How small can Re⁶⁸⁺ be?

Re⁶⁸⁺ (nitrogen-like rhenium) has 7 electrons and a fixed nucleus, with H = Σᵢ(−½∇ᵢ² − 75/rᵢ) + W (continuum, nonrelativistic, atomic units), where W sums 1/rᵢⱼ over 21 pairs. What do bounds on energies prove about ⟨Σrᵢ⟩, ⟨Σrᵢ²⟩ and ⟨Σ1/rᵢ²⟩ in an exact ground state, of energy E?

Bounds are rounded outwards (lower ones down, upper ones up), as are the two percentages that pin ⟨Σ1/rᵢ²⟩. The gap and percentages come from the printed numbers.

The Hartree–Fock determinant 1s² 2s² 2p³ ⁴S° gives E ≤ −8819.0. So for an observable A and any number t, a lower bound L on H + tA gives, in the ground state, t⟨A⟩ ≥ L − E ≥ L + 8819.0. Smearing the 7 electrons to Gaussians of width s lowers their repulsion, and their difference from a screening charge (charges q shaped like exp(−r²/a²)) has a positive Coulomb energy. Dropping that square gives Onsager's inequality W ≥ Σᵢu(rᵢ) − D, with u(r) = maxₛ[Σq erf(r/√(a² + s²))/r − 1/(√(2π)s)] and D = ΣΣqq′/√(π(a² + a′²)). That leaves independent electrons, whose lowest levels we add up. At t = 0, (q, a) = (1.53, 0.02), (2.48, 0.049), (2.98, 0.092) gives D ≤ 350.83 (the unrounded sum of self-energies near 46.7, 50.1, 38.5 and cross terms near 80.9, 54.6, 80.0). At a few radii, with one term for each Gaussian and the smeared electron's self-energy last, adding the terms as rounded:

r | best s | u(r) | screened charge 75 − ru
0.01 | 0.015 | 66 + 54 + 36 − 27 = 129 | 73.7
0.02 | 0.018 | 54 + 51 + 35 − 22 = 118 | 72.6
0.05 | 0.030 | 29.1 + 38.8 + 31.9 − 13.3 = 86.5 | 70.7
0.1 | 0.053 | 15.1 + 23.6 + 24.4 − 7.5 = 55.6 | 69.4
0.2 | 0.11 | 7.6 + 12.2 + 14.2 − 3.6 = 30.4 | 68.9

Lower bounds on the filled levels of −½∇² − 75/r + u are 1s² −2694.67, 2s² −634.36, 2p³ −626.27, so E ≥ −8536.87 − 350.83 ≥ −8887.7. That gap, 68.7 or 0.78% of the upper bound's size, gets divided by t, so t can't be small, while a large t distorts the atom.

The virial theorem puts the kinetic energy at T ≤ 8887.7. Hardy's inequality gives ⟨Σ1/rᵢ²⟩ ≤ 8T ≤ 71102. Filling oscillator shells, 2 × 1.5 + 5 × 2.5 = 15.5, gives ⟨Σrᵢ²⟩ ≥ 15.5²/2T ≥ 0.0135. Filling hydrogenic ones gives ⟨Σ1/rᵢ⟩ ≤ 2√((2/2 + 5/8)T) ≤ 241, so ⟨Σrᵢ⟩ ≥ 7²/241 ≥ 0.203. Adding tA to the one-electron potential, and refitting the screening, gives, around the best t:

A | t | L | ⟨A⟩
Σ1/rᵢ² | −0.01 | −9164.1 | ≤ 34510
Σ1/rᵢ² | −0.02 | −9469.6 | ≤ 32530
Σ1/rᵢ² | −0.05 | −10631.1 | ≤ 36242
Σ1/rᵢ² | 0.01 | −8636.2 | ≥ 18280
Σ1/rᵢ² | 0.02 | −8420.8 | ≥ 19910
Σ1/rᵢ² | 0.05 | −7866.4 | ≥ 19052
Σrᵢ | 1500 | −8313.1 | ≥ 0.337
Σrᵢ | 3000 | −7787.4 | ≥ 0.343
Σrᵢ | 7000 | −6485.6 | ≥ 0.333
Σrᵢ² | 10000 | −8599.6 | ≥ 0.0219
Σrᵢ² | 20000 | −8362.2 | ≥ 0.0228
Σrᵢ² | 50000 | −7752.2 | ≥ 0.0213

With the term 20000r², (q, a) = (1.31, 0.019), (2.89, 0.042), (2.79, 0.075) gives D ≤ 408.60 and, per electron, the lower bounds 1s² −2670.41, 2p⁵ −522.54, so H + tA ≥ −7953.52 − 408.60 ≥ −8362.2. Hence ⟨Σrᵢ²⟩ ≥ (−8362.2 + 8819.0)/20000 ≥ 0.0228. Compared with t = 0, this filling has 2 more in 2p, with 2 fewer in 2s.

With the term 3000r, (q, a) = (1.3, 0.019), (2.91, 0.041), (2.79, 0.076) gives D ≤ 411.54 and, per electron, the lower bounds 1s² −2620.37, 2p⁵ −427.02, so H + tA ≥ −7375.84 − 411.54 ≥ −7787.4. Hence ⟨Σrᵢ⟩ ≥ (−7787.4 + 8819.0)/3000 ≥ 0.343.

The term −0.02/r² lowers the effective l of s states to √(¼ − 0.04) − ½ = −0.042. Then (q, a) = (1.6, 0.019), (2.48, 0.049), (2.91, 0.09) gives D ≤ 363.15 and, per electron, the lower bounds 1s² −2939.76, 2s² −662.16, 2p³ −634.20, so H + tA ≥ −9106.44 − 363.15 ≥ −9469.6. Hence ⟨Σ1/rᵢ²⟩ ≤ (−9469.6 + 8819.0)/(−0.02) ≤ 32530.

For comparison, per electron in the determinant's (not canonical) orbitals:

subshell | ⟨1/r²⟩ | ⟨r⟩ | ⟨r²⟩
1s | 11141 | 0.0201 | 0.000542
2s | 1313 | 0.0826 | 0.00798
2p | 436 | 0.0695 | 0.00581
sum over all 7 | 26216 | 0.414 | 0.0345

So ⟨Σ1/rᵢ²⟩, of which 1s supplies 85%, is pinned between 75% and 125% of the determinant's value. The bound on ⟨Σrᵢ⟩ reaches 83% (from T alone, 49%), and that on ⟨Σrᵢ²⟩, of which 2p supplies 51%, reaches 66% (from T alone, 39%). Neither gets an upper bound, since for t < 0 the energy is unbounded below.